Two-electron density-matrix bounds for triplet PdO, (14e, 9o)

The bond length is set to 1.81 Å. H is the Coulomb Hamiltonian of 14 electrons in the 9 natural orbitals of a ³A₂ CASSCF/def2-SVP (core potential on Pd) solution, with 6 inner orbitals (4 a₁, 1 b₁, 1 b₂) kept full. This finite model is defined by its integrals in double precision, and its lower bounds say nothing about the continuum.

Orbitals (C2v labels; main atomic weights):
1 (a₁), 2 (a₂): Pd 4dδ
3 (a₁): σ on Pd; Pd 4d 81%, Pd 5s 11%
4 (a₁): σ on O; O 2p 85%
5 (b₁), 6 (b₂): π; Pd 4d 61%, O 2p 39%
7 (b₁), 8 (b₂): π*; O 2p 60%, Pd 4d 39%
9 (a₁): σ*; Pd 5s 49%, O 2p 10%, non-valence 32%

The determinant Φ with occupations |222222110⟩ and unpaired spins up lies at −201.6562 hartree. E is H's lowest triplet eigenvalue, in millihartree (mEh) from there, and −E will be called the correlation energy. How closely does each positivity condition bound E, and what does it forbid?

Energy bounds are rounded outwards (lower ones down, upper ones up). The gaps and percentages that follow come from the printed numbers, and are rounded down where marked ≥.

⟨H⟩ is linear in the one- and two-electron density matrices (the moments), so its minimum under conditions that every state obeys is a lower bound, here certified in interval arithmetic. The minimizing moments are called the optimum. With annihilators a, occupations n = a†a and their total N, ⟨B†B⟩ ≥ 0 for any linear combination B of monomials aa (D), a†a† (Q) or a†a (G). For aaa (T1) or a†aa (T2), the three-electron terms cancel in ⟨B†B + BB†⟩ ≥ 0. T2′ is ⟨B†B + CC†⟩ ≥ 0, where C is of type a†aa and B adds single annihilators to it. The moments are averaged over the triplet (Ψ's below, too), and obey the sum rules ⟨S²⟩ = 2 and ⟨X(N − 14)⟩ = 0 for X = 1 or a†a. So the 14 electrons form 27 singlet and 64 triplet pairs, and the 4 holes 2 and 4. The 498 distinct moments fill blocks of these sizes.
operators | A₁ | A₂ | B₁ | B₂
D, Q, spin 0 | 17 | 8 | 10 | 10
D, Q, spin 1 | 8 | 8 | 10 | 10
G, spin 0 | 25 | 16 | 20 | 20
G, spin 1 | 25 | 16 | 20 | 20
T1, spin 1/2 | 64 | 56 | 60 | 60
T1, spin 3/2 | 16 | 24 | 22 | 22
T2, spin 1/2 | 196 | 169 | 182 | 182
T2, spin 3/2 | 80 | 80 | 82 | 82

H couples Φ by V = 166 mEh to a function with occupations |222211220⟩ that lies Δ = 338 above it, so those two alone reach about Δ/2 − √(V² + Δ²/4) = −68. Full CI (164 ³A₂ functions) gives a state Ψ with the leading weights |222222110⟩ 0.873, |222211220⟩ 0.082, |222112211⟩ 0.011, |222121121⟩ 0.011, |222022112⟩ 0.0073, |222011222⟩ 0.0032 and occupations 1.999, 1.999, 1.990, 1.952, 1.900, 1.900, 1.100, 1.100, 0.060. Ψ proves E ≤ −109.322 and is numerically exact, so a lower bound's gap to that is its own slack. Among cheaper upper bounds, CISD (59 functions) gives −101.7 and CISDT (136 functions) gives −104.8, with excitations counted by orbital occupations.

In the ladder, Pauli caps each spin orbital at one electron. An eigenvalue is the least value of a condition's mean square over B with coefficients of norm 1, and the last column has those below −10⁻⁵ of the next two conditions, at each optimum.
conditions | E ≥ | gap | gap over −E | seconds | eigenvalues
D | −15215 | 15105.678 | 13818% | 0.1 | Q −5.9, G −29
D+Pauli | −12223 | 12113.678 | 11081% | 0.2 | Q −1.0, G −11
DQ | −454 | 344.678 | 315% | 0.3 | G −0.57, T1 −0.18
DG | −211.3 | 101.978 | 93% | 0.4 | Q −0.36, T1 −0.33
DQG | −120.68 | 11.358 | 10% | 0.6 | T1 −0.0069, T2 −0.013
DQG+T1 | −119.40 | 10.078 | 9.2% | 1.1 | T2 −0.010, T2′ −0.011
DQG+T2 | −113.32 | 3.998 | 3.7% | 7.7 | T2′ −0.0037
DQG+T1+T2 | −113.32 | 3.998 | 3.7% | 9.0 | T2′ −0.0037
DQG+T1+T2′ | −111.274 | 1.952 | 1.8% | 7.9 | –

D alone lets orbital 4 [σ on O] hold 5.53 electrons, and Pauli closes 20% of the D gap.

The D+Pauli optimum violates Q, for example on orbital 2 [Pd 4dδ]. For B = a†₂↑a†₂↓, B†B = (1−n₂↑)(1−n₂↓) = 1 − n₂↑ − n₂↓ + n₂↑n₂↓ has the rounded mean 0.000 in Ψ, but −1.000 in that optimum. In all, Q closes 97% of the D+Pauli gap. Imposing this inequality alone gives E ≥ −12156, or 0.6% of the gain from Q.

The DQ optimum violates G, for example on orbital 9 [σ*]. For B = a†₉↑a₉↓, B†B = (1−n₉↑)n₉↓ = n₉↓ − n₉↑n₉↓ has the mean 0.015 in Ψ, but −0.509 in that optimum. In all, G closes 97% of the DQ gap. Imposing this inequality alone gives E ≥ −449, or 1.5% of the gain from G.

The DG optimum violates Q, for example on orbitals 6 [π] and 8 [π*]. Take B₁ = a†₆↑a†₆↓ and B₂ = a†₈↑a†₈↓.
rounded mean of | Ψ | DG
B₁†B₁ = (1−n₆↑)(1−n₆↓) = 1 − n₆↑ − n₆↓ + n₆↑n₆↓ | 0.000 | 0.035
B₂†B₂ = (1−n₈↑)(1−n₈↓) = 1 − n₈↑ − n₈↓ + n₈↑n₈↓ | 0.000 | 0.002
B₁†B₂ = a₆↓a₆↑a†₈↑a†₈↓ = a†₈↑a†₈↓a₆↓a₆↑ | 0.000 | −0.162
In the last column the cross term's size exceeds the Cauchy–Schwarz limit √(0.035×0.002) = 0.008. For B = B₁ + B₂, ⟨B†B⟩ = 0.035 + 0.002 − 2×0.162 = −0.287, against 0.000 in Ψ. In all, Q closes 89% of the DG gap. Imposing this 2×2 block alone gives E ≥ −205.3, or 6.6% of the gain from Q. All of Q on these 2 orbitals gives E ≥ −196.0, or 17% of that gain.

The DQG optimum violates T1, for example on orbitals 3 [σ on Pd], 4 [σ on O] and 9 [σ*]. Take B₁ = a₉↑a₃↓a₃↑ and B₂ = a₉↑a₄↓a₄↑ (braces are anticommutators).
rounded mean of | Ψ | DQG
{B₁†, B₁} = n₃↑n₃↓n₉↑ + (1−n₃↑)(1−n₃↓)(1−n₉↑) = 1 − n₃↑ − n₃↓ − n₉↑ + n₃↑n₃↓ + n₃↑n₉↑ + n₃↓n₉↑ | 0.024 | 0.023
{B₂†, B₂} = n₄↑n₄↓n₉↑ + (1−n₄↑)(1−n₄↓)(1−n₉↑) | 0.005 | 0.000
{B₁†, B₂} = [n₉↑ + (1−n₉↑)]a†₃↑a†₃↓a₄↓a₄↑ = a†₃↑a†₃↓a₄↓a₄↑ | 0.004 | 0.010
In the last column B₂ has a mean square of about zero, which by Cauchy–Schwarz leaves no room for such a cross term. For B = B₁ − 2B₂, ⟨B†B + BB†⟩ = 0.023 + 4×0.000 − 4×0.010 = −0.017, against 0.028 in Ψ. In all, T1 closes 11% of the DQG gap. Imposing this 2×2 block alone gives E ≥ −120.39, or 23% of the gain from T1. All of T1 on these 3 orbitals gives E ≥ −119.89, or 62% of that gain.

The DQG optimum violates T2, for example on orbitals 4 [σ on O], 7 [π*] and 9 [σ*]. Take B₁ = a†₇↓a₉↓a₄↑ and B₂ = a†₇↓a₉↑a₄↓.
rounded mean of | Ψ | DQG
{B₁†, B₁} = n₄↑(1−n₇↓)n₉↓ + (1−n₄↑)n₇↓(1−n₉↓) = n₇↓ − n₄↑n₇↓ + n₄↑n₉↓ − n₇↓n₉↓ | 0.0145 | 0.0139
{B₂†, B₂} = n₄↓(1−n₇↓)n₉↑ + (1−n₄↓)n₇↓(1−n₉↑) | 0.0127 | 0.0048
{B₁†, B₂} = [(1−n₇↓) + n₇↓]a†₄↑a†₉↓a₉↑a₄↓ = a†₄↑a†₉↓a₉↑a₄↓ | −0.0105 | −0.0106
In the last column the cross term's size exceeds the Cauchy–Schwarz limit √(0.0139×0.0048) = 0.0082. For B = B₁ + 2B₂, ⟨B†B + BB†⟩ = 0.0139 + 4×0.0048 − 4×0.0106 = −0.0093, against 0.0233 in Ψ. In all, T2 closes 65% of the DQG gap. Imposing this 2×2 block alone gives E ≥ −120.59, or 1.2% of the gain from T2. All of T2 on these 3 orbitals gives E ≥ −120.33, or 4.8% of that gain.

The DQG+T1 optimum violates T2, for example on orbitals 4 [σ on O], 6 [π], 8 [π*] and 9 [σ*]. Take B₁ = a†₆↑a₉↑a₄↑ and B₂ = a†₈↑a₉↑a₄↑.
rounded mean of | Ψ | DQG+T1
{B₁†, B₁} = n₄↑(1−n₆↑)n₉↑ + (1−n₄↑)n₆↑(1−n₉↑) = n₆↑ − n₄↑n₆↑ + n₄↑n₉↑ − n₆↑n₉↑ | 0.0017 | 0.0034
{B₂†, B₂} = n₄↑(1−n₈↑)n₉↑ + (1−n₄↑)n₈↑(1−n₉↑) | 0.0035 | 0.0005
{B₁†, B₂} = −[n₄↑n₉↑ − (1−n₄↑)(1−n₉↑)]a†₈↑a₆↑ = (1 − n₄↑ − n₉↑)a†₈↑a₆↑ | 0.0008 | 0.0026
In the last column the cross term's size exceeds the Cauchy–Schwarz limit √(0.0034×0.0005) = 0.0013. For B = B₁ − B₂, ⟨B†B + BB†⟩ = 0.0034 + 0.0005 − 2×0.0026 = −0.0013, against 0.0036 in Ψ. In all, T2 closes 60% of the DQG+T1 gap. Imposing this 2×2 block alone gains next to nothing. All of T2 on these 4 orbitals gives E ≥ −119.12, or 4.6% of the gain from T2.

T2′ closes 51% of the DQG+T1+T2 gap. Its eigenvalue −0.0037 at that optimum belongs to B = 0.87 a₉↑ + 0.14 n₄↓a₄↑ − 0.12 a†₇↓a₅↓a₄↑ + 0.12 a†₈↓a₆↓a₄↑ − 0.11 a†₅↓a₇↓a₄↑ + …

The optima's moments, here and above, are uncertified. In this selection, n with no arrow counts both spins, and S is an orbital's spin.
rounded mean of | Ψ | DQG+T1+T2′ | DQG+T1 | DQG | DQ
n₁, n₂ | 1.999 | 1.999 | 1.996 | 1.997 | 1.798
n₃ | 1.990 | 1.985 | 1.979 | 1.963 | 1.859
n₄ | 1.952 | 1.946 | 1.939 | 1.932 | 1.670
n₅, n₆ | 1.900 | 1.898 | 1.892 | 1.891 | 1.796
n₇, n₈ | 1.100 | 1.106 | 1.115 | 1.126 | 1.442
n₉ | 0.060 | 0.065 | 0.078 | 0.077 | 0.398
a†₉↑a†₉↓a₄↓a₄↑ | −0.096 | −0.099 | −0.116 | −0.126 | −0.450
a†₉↑a†₉↓a₃↓a₃↑ | −0.044 | −0.048 | −0.074 | −0.081 | −0.127
a†₉↑a†₉↓a₅↓a₅↑ | −0.012 | −0.014 | −0.028 | −0.027 | 0.146
S₇·S₈ | 0.222 | 0.217 | 0.212 | 0.209 | 0.000
S₅·S₆ | 0.022 | 0.021 | 0.024 | 0.025 | 0.000

So −111.274 ≤ E ≤ −109.322. CISD provably holds at least 101.7/120.68 ≥ 84.2% of the correlation energy by DQG, and 101.7/111.274 ≥ 91.3% by DQG+T1+T2′.